Rydberg blockade on a king's graph with vacancies (13 atoms), at detuning Δ = 0

13 atoms sit on a square grid of spacing 1 (dots are empty):
  1  2  3  4  5
  .  6  7  .  8
  9 10 11 12 13
A radius of 1.6 blockades 25 pairs. No such pair may be doubly excited. In units of half the Rabi frequency, H = −Σ σˣᵢ − Δk on the allowed configurations, where k counts excited atoms and Δ = 0. Bound the lowest energy E₀.

Bounds, including those on Hψ/ψ, ⟨k⟩ and the cliques' levels, are rounded outwards (lower ones down, upper ones up). Widths come from the printed bounds.

Keeping the blockade only inside the cliques {1,2}, {3}, {4,5,8}, {6,7,10,11}, {9}, {12,13} enlarges the space, which can only lower the energy. Each clique is then a superatom whose drive grows as √size, with lowest level −√4 = −2, −√3 > −1.733, −√2 > −1.415 and −√1 = −1, so E₀ ≥ −2 − 1.733 − 2×1.415 − 2×1 = −8.563.

Off-diagonal elements are ≤ 0, so E₀ ≥ min Hψ/ψ for any ψ > 0 (Barta). The N(k) configurations with k excitations leave at most F(k) atoms free to be excited. Take ψ = 0.68ᵏ. Then Hψ/ψ (last column) is lowest for an excited set that leaves the most free:
k | N | such a set | its free atoms | F | −k/0.68 − 0.68F ≥
0 | 1 | {} | {1…13} | 13 | −8.84
1 | 13 | {1} | {3,4,5,7…13} | 10 | −8.28
2 | 53 | {1,9} | {3,4,5,7,8,11,12,13} | 8 | −8.39
3 | 85 | {1,3,5} | {9…13} | 5 | −7.82
4 | 57 | {1,3,5,9} | {11,12,13} | 3 | −7.93
5 | 14 | {1,3,5,9,11} | {13} | 1 | −8.04
6 | 1 | {1,3,5,9,11,13} | {} | 0 | −8.83
So this ψ gives E₀ ≥ −8.84. From above, ψ = 0.6ᵏ weights the rows by N×0.36ᵏ ≈ 1, 4.68, 6.87, 3.97, 0.957, 0.0847, 0.00218. The unrounded weights give ⟨k⟩ ≥ 1.969, so E₀ ≤ −(2/0.6)⟨k⟩ ≤ −6.56.

Now let ψ be any function of k. Barta gives E₀ ≥ −8.1 if every ratio r(k) = ψ(k+1)/ψ(k) has F(k)r(k) ≤ 8.1 − k/r(k−1). Rounding each down:
  r(0) = 8.1/13 → 0.623
  r(1) = (8.1 − 1/0.623)/10 → 0.649
  r(2) = (8.1 − 2/0.649)/8 → 0.627
  r(3) = (8.1 − 3/0.627)/5 → 0.663
  r(4) = (8.1 − 4/0.663)/3 → 0.688
  r(5) = (8.1 − 5/0.688)/1 → 0.832
and finally 8.1 − 6/0.832 ≈ 0.89 ≥ 0. This is a tridiagonal eigenproblem with squared off-diagonals (k+1)F(k) = 13, 20, 24, 20, 15, 6. Rayleigh's upper bound replaces F(k) by its mean (k+1)N(k+1)/N(k), giving 13, 2²×53/13 ≈ 16.3, 3²×85/53 ≈ 14.4, 4²×57/85 ≈ 10.7, 5²×14/57 ≈ 6.14, 6²×1/14 ≈ 2.57.

Or each excited atom brings its own factor:
atoms | neighbours | factor | true occupation ≈
1, 9 | 1: {2,6} | 0.84 | 0.37
5, 13 | 5: {4,8} | 0.75 | 0.32
2, 10 | 2: {1,3,6,7} | 0.49 | 0.09
3, 11 | 3: {2,4,6,7} | 0.75 | 0.25
4, 12 | 4: {3,5,7,8} | 0.55 | 0.08
8 | 8: {4,5,12,13} | 0.37 | 0.05
6 | 6: {1,2,3,7,9,10,11} | 0.24 | 0.01
7 | 7: {2,3,4,6,10,11,12} | 0.37 | 0.04
Of the 224 configurations, none is worse than the first of these three:
  {4,6,12} excited, none free: −2/0.55 − 1/0.24 ≥ −7.804
  {1,7,8,9} excited, none free: −2/0.84 − 2/0.37 ≥ −7.787
  {1,5,7,9,13} excited, none free: −2/0.84 − 2/0.75 − 1/0.37 ≥ −7.751
So E₀ ≥ −7.804, against −8.84 with one factor.

Barta's and Rayleigh's bounds, each optimized separately, with parameters counted after symmetry and widths relative to the 6.9031 that driving provably gains:
  ψ(k), from the two tridiagonal eigenvalues (6 parameters): [−8.0937, −6.6003], 22%
  a factor per excited atom (8 parameters): [−7.7352, −6.8842], 12%
  × a function of k (13 parameters): [−7.3347, −6.8906], 6.4%
  × a factor per free atom (19 parameters): [−6.9911, −6.9021], 1.3%
  × pair factors at distance 2 in the blockade graph (34 parameters): [−6.9475, −6.9025], 0.65%
  eigenvector (all 224 configurations): [−6.9032, −6.9031]

Elsewhere ψ(k) gives [−2.82, −2.63] at Δ = −4, [−15.29, −13.46] at Δ = 2 and [−120.31, −120.12] at Δ = 20. For large Δ the ends approach −6Δ − 6/Δ and −6Δ − 2.57/Δ.